Anharmonic zero-point energy of ClMgI

In dimensionless normal coordinates q ∈ ℝ⁴, without rotational and Coriolis terms, model ClMgI by H = Σωᵢ(pᵢ² + qᵢ²)/2 + V₃ + V₄ + 0.04Σqᵢ⁶, with pᵢ = −i∂ᵢ. In cm⁻¹, ω₁ = 552 (Mg–Cl stretch), ω₂ = 215 (Mg–I stretch), ω₃ = 97 (bend) and ω₄ = 97 (bend), and

V₃ = −14q₁³ − 32q₁²q₂ + 5.5q₁q₂² + 23(q₁q₃² + q₁q₄²) − 5.2q₂³ + 19(q₂q₃² + q₂q₄²),
V₄ = 1.2q₁⁴ + 1.7q₁²q₂² − 6(q₁²q₃² + q₁²q₄²) + 0.15q₂⁴ − 1.6(q₂²q₃² + q₂²q₄²) + 1.3(q₃⁴ + q₄⁴) + 2.7q₃²q₄².

These are the leading terms, rounded, of a fit to B3LYP/def2-TZVPP gradients, and the sextic wall is added by hand. Bound the lowest eigenvalue E. All claims are about this model, not about experiment.

Bounds, including any figure marked "at least", are rounded outwards (lower ones down, upper ones up), and the threshold for t is rounded up. Widths and percentages come from the printed numbers.

The wall is needed. Without it, the potential along q = t(0, −1, 1, 0) is 156t² − 13.8t³ − 0.15t⁴, negative beyond t = 10.2, so a wave packet moved out there has arbitrarily low energy.

The harmonic ground state has energy 480.5, plus ¾(1.2 + 0.15 + 2.6) + ¼(1.7 − 12 − 3.2 + 2.7) = 0.2625 from V₄ and 0.3 from the wall. So E ≤ 481.0625. At second order, V₃'s mean slopes lower this by 4.75²/1104 + 4.8²/430 = 0.0740, and its three-quantum states by 1.1179 (0.2207 from q₂q₃²). The result, 479.8706, is no bound.

For polynomials Wᵢ(q), ‖(∂ᵢ + Wᵢ)ψ‖² ≥ 0 says that pᵢ² ≥ ∂ᵢWᵢ − Wᵢ². So E ≥ L if the potential plus Σωᵢ(∂ᵢWᵢ − Wᵢ²)/2 − L is a sum of squares. A semidefinite program finds W and Gram matrices of sizes 16, 8, 8 and 3, which are then made exact and checked. The slack is the distance from L to the best upper bound, 479.844, relative to the 1.22 by which the harmonic state lies above that.

terms in Wᵢ | coefficients | L | slack | time
linear | 8 | 276.1 | 16700% | 100 ms
linear, and qᵢ², qᵢ³ | 14 | 423.6 | 4610% | 100 ms
any quadratic (without qᵢ³) | 22 | 421.1 | 4820% | 200 ms
cubic in qᵢ and one other mode | 42 | 479.67 | 14% | 200 ms
any cubic | 48 | 479.69 | 13% | 200 ms

Ritz's method gives E ≤ 480.97 with up to 2 quanta (15 states), 479.852 with up to 4 quanta (70 states), 479.845 with up to 6 quanta (210 states) and 479.844 with up to 14 quanta (3060 states).

The last certificate's largest terms are

W₁ ≈ 0.9985q₁ − 0.0493q₁q₂ + 0.0298q₃² + 0.0298q₄² − 0.0253q₁²
W₂ ≈ 1.0012q₂ + 0.0447q₃² + 0.0447q₄² − 0.0441 − 0.024q₂²
W₃ ≈ 0.9971q₃ + 0.0959q₂q₃ + 0.0691q₁q₃ − 0.0193q₁²q₃ + 0.0096q₃³
W₄ ≈ 0.9971q₄ + 0.0959q₂q₄ + 0.0691q₁q₄ − 0.0193q₁²q₄ + 0.0096q₄³

To first order, 19q₂q₃² calls for 2·19/409 = 0.093 as the coefficient of q₂q₃ in W₃; the optimum has 0.096. The dual program is a relaxation: it minimizes the energy over moments of q that obey just these inequalities. The next table gives the fall in L when one Wᵢ alone is kept linear, and uncertified moments for linear W / cubic W / the best Ritz state.

mode | loss | ⟨q⟩ | ⟨q²⟩ | ⟨q⁴⟩
1 (552) | 82 | −0.115 / −0.009 / −0.009 | 0.908 / 0.505 / 0.504 | 30.36 / 0.76 / 0.76
2 (215) | 6.5 | −0.036 / 0.022 / 0.022 | 0.708 / 0.507 / 0.506 | 16.40 / 0.77 / 0.77
3 (97) | 0.37 | 0 | 1.053 / 0.500 / 0.499 | 36.10 / 0.76 / 0.75
4 (97) | 0.37 | 0 | 1.053 / 0.500 / 0.499 | 36.10 / 0.76 / 0.75

Of the first row's slack, the second row (one-mode terms) removes 72%, and the fourth (those and pairs of modes) 99.915%. For this model of ClMgI, 479.69 ≤ E ≤ 479.844, a width of 0.032% of E. The harmonic value 480.5 is too high by at least 0.65, and the second-order one is too high by at least 0.026. With the wall raised from 0.04, the same methods give [480.07, 480.44] (width 0.37) at 0.12 and [481.3, 482.5] (width 1.2) at 0.4.

Gaps and ratios use the printed bounds unless stated. Intermediate decimals and uncertified values are each rounded from full precision. The final lower bound is the row 'any cubic', and needs its whole certificate, not just the terms printed.